A particle in an octomino

A B · ·
C · D E
F G H ·

A to H are unit squares. Bound the lowest eigenvalue λ of the continuum −∇² in the lettered region, with ψ = 0 on its walls. How is the kinetic energy shared between the directions?

Bounds, including the ranges in percent, are rounded outwards (lower ones down, upper ones up). Gaps and those ranges come from the printed bounds.

Enlarging the region lowers λ, so the enclosing 4×3 box gives λ ≥ π²(1/16 + 1/9) ≥ 1.713. Rounding it into a disc of the same area 8 also lowers it (Faber–Krahn), so λ ≥ 2.4048²π/8 ≥ 2.271. Along a wall-to-wall chord of length ℓ, the kinetic energy is at least π²/ℓ² per unit probability. Summed over the axis-parallel chords through a point, 1/ℓ² is 1/9 + 1/9 = 2/9 in F; 1/9 + 1/4 = 13/36 in A and H; 1/4 + 1/4 = 1/2 in D; 1/9 + 1 = 10/9 in C and G; 1/4 + 1 = 5/4 in B and E. So λ ≥ 2π²/9 ≥ 2.193.

The inscribed 1×3 rectangle ACF gives λ ≤ 10π²/9 ≤ 10.97. A better trial state mixes the normalized ground states of four rectangles, each extended by zero: u₁ on ACF (1×3, level 10.97), u₂ on FGH (3×1, level 10.97), u₃ on AB (2×1, level 12.34) and u₄ on DH (1×2, level 12.34). Where they overlap, (∫uᵢuⱼ, ∫∇uᵢ·∇uⱼ) is (0.128, 0.282) for u₁u₂; (0.214, 0.767) for u₁u₃ and u₂u₄. These are rounded to the safe side, and ψ = 5u₁ + 5u₂ + 2u₃ + 2u₄ has ∫ψ² ≥ 72.96 and ∫|∇ψ|² ≤ 692, so λ ≤ 9.485.

Hersch's method gives each shared edge its own number p, and adds p∫ψ² over that edge to the energy on one side and −p∫ψ² on the other, which changes nothing in total. Each square then separates into intervals with these Robin coefficients at their ends (∞ at walls), and λ is at least the lowest square's level. The table gives each interval's two coefficients and its ground state, with rounded constants and coordinates measured within the square, and adds up the exact levels, each rounded down.

square | x ends: ground state | y ends: ground state | level ≥
A | (∞, 1.7): sin(2.22x) | (−0.1, ∞): sin(1.50(1−y)) | 4.94 + 2.26 = 7.20
B | (−1.7, ∞): sinh(1.55(1−x)) | (∞, ∞): sin(πy) | −2.42 + 9.86 = 7.44
C | (∞, ∞): sin(πx) | (−1.5, 0.1): cosh(1.61(1−y) + 0.062) | 9.86 − 2.60 = 7.26
D | (∞, 1.7): sin(2.22x) | (−0.1, ∞): sin(1.50(1−y)) | 4.94 + 2.26 = 7.20
E | (−1.7, ∞): sinh(1.55(1−x)) | (∞, ∞): sin(πy) | −2.42 + 9.86 = 7.44
F | (∞, 0.1): sin(1.63x) | (∞, 1.5): sin(2.17y) | 2.66 + 4.72 = 7.38
G | (−0.1, −1.4): cosh(1.55x − 0.065) | (∞, ∞): sin(πy) | −2.41 + 9.86 = 7.45
H | (1.4, ∞): sin(2.15(1−x)) | (∞, 0.1): sin(1.63y) | 4.61 + 2.66 = 7.27

Hence λ ≥ 7.20, set by A and D. Subdividing tightens this. Each row below uses the optimal p on its grid for the lower bound, and Rayleigh–Ritz with piecewise biquadratic functions for the upper one. Graded parts grow as 1:3:5:… from both ends.

parts per side | numbers p | functions | lower | upper | gap/upper | time
1 | 7 | 15 | 7.30 | 8.77 | 17% | 8 ms
2 equal | 46 | 93 | 7.80 | 8.62 | 9.5% | 20 ms
4 equal | 220 | 441 | 8.17 | 8.54 | 4.3% | 30 ms
8 equal | 952 | 1905 | 8.35 | 8.52 | 2.0% | 0.1 s
8 graded | 952 | 1905 | 8.416 | 8.499 | 0.98% | 0.1 s
16 graded | 3952 | 7905 | 8.472 | 8.497 | 0.29% | 0.5 s

The certificate's 7.20 closes 79% of the gap between Faber–Krahn's 2.271 and the upper bound 8.497.

Let T be the ground state's kinetic energy along the x axis. Multiplying that term by t is the same as dividing lengths along the axis by √t, and the new level is at most 8.497 + (t − 1)T.

t | lower | upper | hence
0.25 | 3.4029 | 3.4080 | T ≤ 6.80
0.64 | 6.599 | 6.618 | T ≤ 5.28
0.81 | 7.657 | 7.690 | T ≤ 4.43
1.21 | 9.159 | 9.201 | T ≥ 3.15
1.44 | 9.772 | 9.814 | T ≥ 2.89
4 | 13.565 | 13.590 | T ≥ 1.68

With 8.472 ≤ λ ≤ 8.497, T is 37% to 53% of λ along x (the best trial state has 44.2%).